Electron capture from He⁺ (n = 3) into F⁸⁺ (n = 10)

An electron in ℝ³ has H = −½Δ − 9/r_A − 2/r_B in atomic units, with A and B fixed R apart. In ξ = (r_A+r_B)/R and η = (r_B−r_A)/R, the level 10mδ of FHe¹⁰⁺ has axial angular momentum m = 2, no node in ξ and 7 nodes in η, and 11nδ has one more in η (the names are those of the united atom). How close do their energies E come for 25 ≤ R ≤ 40?

Bounds are rounded outwards (lower ones down, upper ones up). Percentages and the tables' bounds on the gap come from the printed numbers.

A's n = 10 parabolic state with n₁ = 0, n₂ = 7 has E ≈ −0.4050 − 2/R − 70/(3R²) − 6500/(27R³), and B's n = 3 state with n₂ = 0 has E ≈ −2/9 − 9/R + 81/R³. To order 1/R these uncertified curves meet at 7/(329/1800) = 38.3, and with all their terms at 32.8. Their combinations have 7 + 0 = 7 or 8 nodes in η.

With E = −2p²/R², 2r_Ar_B(H−E) is the sum of X = −∂(ξ²−1)∂ + 4/(ξ²−1) + p²(ξ²−1) − 11Rξ on ξ > 1 and Y = −∂(1−η²)∂ + 4/(1−η²) + p²(1−η²) − 7Rη on |η| < 1. Both levels use X's lowest eigenvalue α, with Y's eighth or ninth β. Those never coincide, so 10mδ and 11nδ can't cross. As α + β grows with p and vanishes at a level, the level is above a trial energy exactly when α + β > 0 there. On Laguerre and Legendre series, X and Y are diagonal plus a sum of squares. Dropping the squares beyond a cut gives exact floors under α and β, and zeroing the coefficients beyond it gives ceilings.
At R = 32.65 and p = 16.3, 10mδ has α ≤ −296.1 and β ≤ 295.4, so α + β ≤ −0.7, and 11nδ has α ≥ −296.12 and β ≥ 296.27, so α + β ≥ 0.15. In Y, 265.7(1−η²) − 228.6η crests at η = −0.43 with the value 314.9, 19.6 above 10mδ's β ≈ 295.3, so the electron has to tunnel from B to A.

At 32.65, cuts at N Laguerre and L Legendre terms give:
N | L | 10mδ | 11nδ | apart by at least | time
2 | 18 | [−0.731, −0.497] | [−0.669, −0.470] | overlap | 20 ms
3 | 20 | [−0.612, −0.498] | [−0.517, −0.487] | overlap | 20 ms
3 | 23 | [−0.5055, −0.4996] | [−0.4998, −0.4974] | overlap | 20 ms
3 | 26 | [−0.50092, −0.50010] | [−0.49890, −0.49795] | 0.0012 | 20 ms
4 | 26 | [−0.50021, −0.50013] | [−0.49806, −0.49800] | 0.00207 | 20 ms
4 | 29 | [−0.50016, −0.50014] | [−0.49802, −0.49800] | 0.00212 | 20 ms

From 25 to 40 the two trade places. The last column has each one's probability (uncertified) of being on B's side of the crest in Y's potential.
R | 10mδ | 11nδ | gap ≤ | on B
25 | [−0.587, −0.586] | [−0.547, −0.546] | 0.041 | 0.88, 0.20
31.5 | [−0.5097, −0.5096] | [−0.5044, −0.5043] | 0.0054 | 0.88, 0.12
32.3 | [−0.5028, −0.5027] | [−0.5002, −0.5001] | 0.0027 | 0.67, 0.33
32.65 | [−0.500148, −0.500147] | [−0.498008, −0.498007] | 0.00215 | 0.38, 0.62
33 | [−0.4982, −0.4981] | [−0.4955, −0.4954] | 0.0028 | 0.14, 0.86
33.5 | [−0.4958, −0.4957] | [−0.4916, −0.4915] | 0.0043 | 0.03, 0.97
40 | [−0.475, −0.474] | [−0.448, −0.447] | 0.028 | <0.01, >0.99

A table says nothing between its rows, but the product RE falls as R grows, by the virial theorem. So on a stretch [x, y] the gap is at least (y × 11nδ's floor at y − x × 10mδ's ceiling at x)/y. For instance,
on [37.8, 40], (37.8×0.48 − 40×0.448)/40 ≥ 0.00560;
on [36.3, 37.8], (36.3×0.485 − 37.8×0.461)/37.8 ≥ 0.00475;
on [35.3, 36.3], (35.3×0.488 − 36.3×0.471)/36.3 ≥ 0.00355;
on [32.687, 32.765], (32.687×0.4999 − 32.765×0.49722)/32.765 ≥ 0.00148;
on [32.611, 32.687], (32.611×0.5004 − 32.687×0.49776)/32.687 ≥ 0.00147;
on [32.534, 32.611], (32.534×0.50093 − 32.611×0.49827)/32.611 ≥ 0.00147;
on [26.4, 28.4], (26.4×0.567 − 28.4×0.523)/28.4 ≥ 0.00407;
on [25, 26.4], (25×0.586 − 26.4×0.537)/26.4 ≥ 0.0179.
27 stretches prove a gap of at least 0.00130, 57 stretches (2.0 s) prove 0.00200, and 98 stretches (3.1 s) prove 0.00210. So the least gap is in [0.00210, 0.00215], which fixes it to 2.4%; its top end is 0.97% of He⁺'s n = 3 binding energy.

The slopes of the two series differ by 7/R² − 46.7/R³ − 965/R⁴ = 0.00437 at R = 32.7. With that, Landau–Zener theory (no bound) gives even odds of capture in one passage at the radial speed π(0.00215)²/(2 ln 2 × 0.00437) = 0.0024.